Bounds on the magnetization of the infinite-U Hubbard model on the two-leg ladder with flux π at n = 5/8

Spin-½ electrons move on an infinite one-dimensional lattice with sites A and B in each cell, and the operators c are projected so that no site is doubly occupied. Each cell's bonds, with the far end's cell offset in brackets, are of two types:
  α: A–A(1), with t = 1; B–B(1), with t = −1
  β (rungs): A–B, with t = 1
Each site has three bonds.

  H = −Σ_bonds t T_ij,

with T_ij = Σ_σ (c†_iσ c_jσ + h.c.) and n_i = n_i↑ + n_i↓. There are n = 5/8 electrons per site, or 5/4 per cell. Let m be twice the total Sᶻ per site, and e(m) the lowest energy per site at that m. How large can m be in a ground state, with and without a field term −b m?

Bounds are rounded outwards (lower ones down, upper ones up), the lines' intercepts down and trial values Φ up. Percentages come from the printed numbers, and the percentage of saturation is rounded up.

Lower bounds come from Anderson's argument. In a symmetry-averaged state equivalent terms have equal means, so one cell of H − μ Σ n_i − 2bSᶻ has the same mean as any cluster operator h with the same total coefficient for each type of term. That mean is at least the lowest level of h over all particle numbers. All sites are equivalent. Symmetries may change signs of c, so within a type a hopping on a bond of opposite t counts with a minus sign. The coefficients are optimized on the sites A0 B0 A1 B1 A2, and then on A0 B0 A1 B1 A2 B2 A3 B3 A4, in 5 s a point. Sites are named by position, so B1 is site B of cell 1. Upper bounds are from matrix-product states of bond dimension up to 56. The gap between the two is given relative to the energy 0.749 that the lowest trial state gains over uncorrelated sites, filled at random. These have energy 0.

At m = 1/8, with sites numbered from 1 as listed, the coefficients on five sites, at μ = 1.41 and b = 0.01, round to
  h = −0.97 T_13 + 0.32 T_24 − 0.71 T_35 − 0.28 T_12 − 0.72 T_34 − 0.56 n_1 − 0.38 n_2 − 1.12 n_3 − 0.48 n_4 − 0.28 n_5 + 0.01 Sᶻ_1 − 0.04 Sᶻ_3 − 0.01 Sᶻ_5.
With 0, 1, 2, … electrons the lowest levels are about 0.00, −2.25, −3.12, −3.544, −3.539, −2.85. The proved minimum gives e ≥ [−3.5437 + 1.41 × 1.25 + 0.01 × 0.25]/2 ≥ −0.890. A separate certificate, not shown, has less rounded coefficients, and its own minimum over all particle numbers gives −0.889.

At m = 1/2, the coefficients on five sites, at μ = 0.88 and b = 0.18, round to
  h = −1.03 T_13 + 0.31 T_24 − 0.66 T_35 − 0.25 T_12 − 0.75 T_34 − 0.38 n_1 − 0.36 n_2 − 0.81 n_3 − 0.33 n_4 + 0.12 n_5 − 0.13 Sᶻ_1 − 0.02 Sᶻ_2 − 0.32 Sᶻ_3 − 0.14 Sᶻ_4 − 0.11 Sᶻ_5.
The levels are about 0.00, −2.13, −2.92, −2.977, −2.975, −2.12. The proved minimum gives e ≥ [−2.9773 + 0.88 × 1.25 + 0.18]/2 ≥ −0.849. A separate certificate with less rounded coefficients gives −0.848.

The table's other lower bounds, including all those on 9 sites, come from separate certificates that are not shown. Unless stated otherwise, what follows uses the better lower bound in each row. Full polarization is m = 5/8. Each certificate holds at every m, as a line of slope b below e(m).
m | lower bound, 5 sites | lower bound, 9 sites | upper bound | gap | the better bound's line
0 | −0.889 | −0.787 | −0.749 | 5.1% | −0.787
1/8 | −0.889 | −0.787 | −0.748 | 5.2% | −0.788 + 0.006m
1/4 | −0.883 | −0.786 | −0.749 | 4.9% | −0.791 + 0.018m
3/8 | −0.869 | −0.782 | −0.749 | 4.4% | −0.796 + 0.035m
1/2 | −0.848 | −0.769 | −0.719 | 6.7% | −0.853 + 0.168m
5/8 | −0.821 | −0.743 | −0.702 | 5.5% | –
At full polarization any large enough b will do, so no line is listed.

Without a field, no line may lie above a trial energy at the ground state's m. Here the state with m = 0 reaches −0.749, so m ≤ (−0.749 + 0.853)/0.168 ≤ 0.62. That is 100% of saturation at most. By convexity and spin reversal e(0) is the minimum, so full polarization costs at least −0.743 + 0.749 = 0.006 and at most −0.702 + 0.787 = 0.085 per site. To beat the state with m = 3/8, saturation needs b ≥ (−0.743 + 0.749)/0.25 ≥ 0.024.

In a field, m minimizes e − bm. A line a + sm and a trial value Φ of e − bm then require a + (s − b)m ≤ Φ.
  At b = 0.14 the state with m = 3/8 reaches −0.801, so m ≥ (−0.801 + 0.787)/(0 − 0.14) ≥ 0.10.
  At b = 0.04, 0.06 or 0.1 the table's lines give no useful limit on m.

Convexity also brackets the field that holds a given m between chords (lower limits under 0.01 are left out):
  m = 1/8: b ≤ (−0.749 + 0.787)/0.25 ≤ 0.16
  m = 1/4: b ≤ (−0.702 + 0.786)/0.375 ≤ 0.23
  m = 3/8: b ≤ (−0.702 + 0.782)/0.25 ≤ 0.32
  m = 1/2: b ≤ (−0.702 + 0.769)/0.125 ≤ 0.54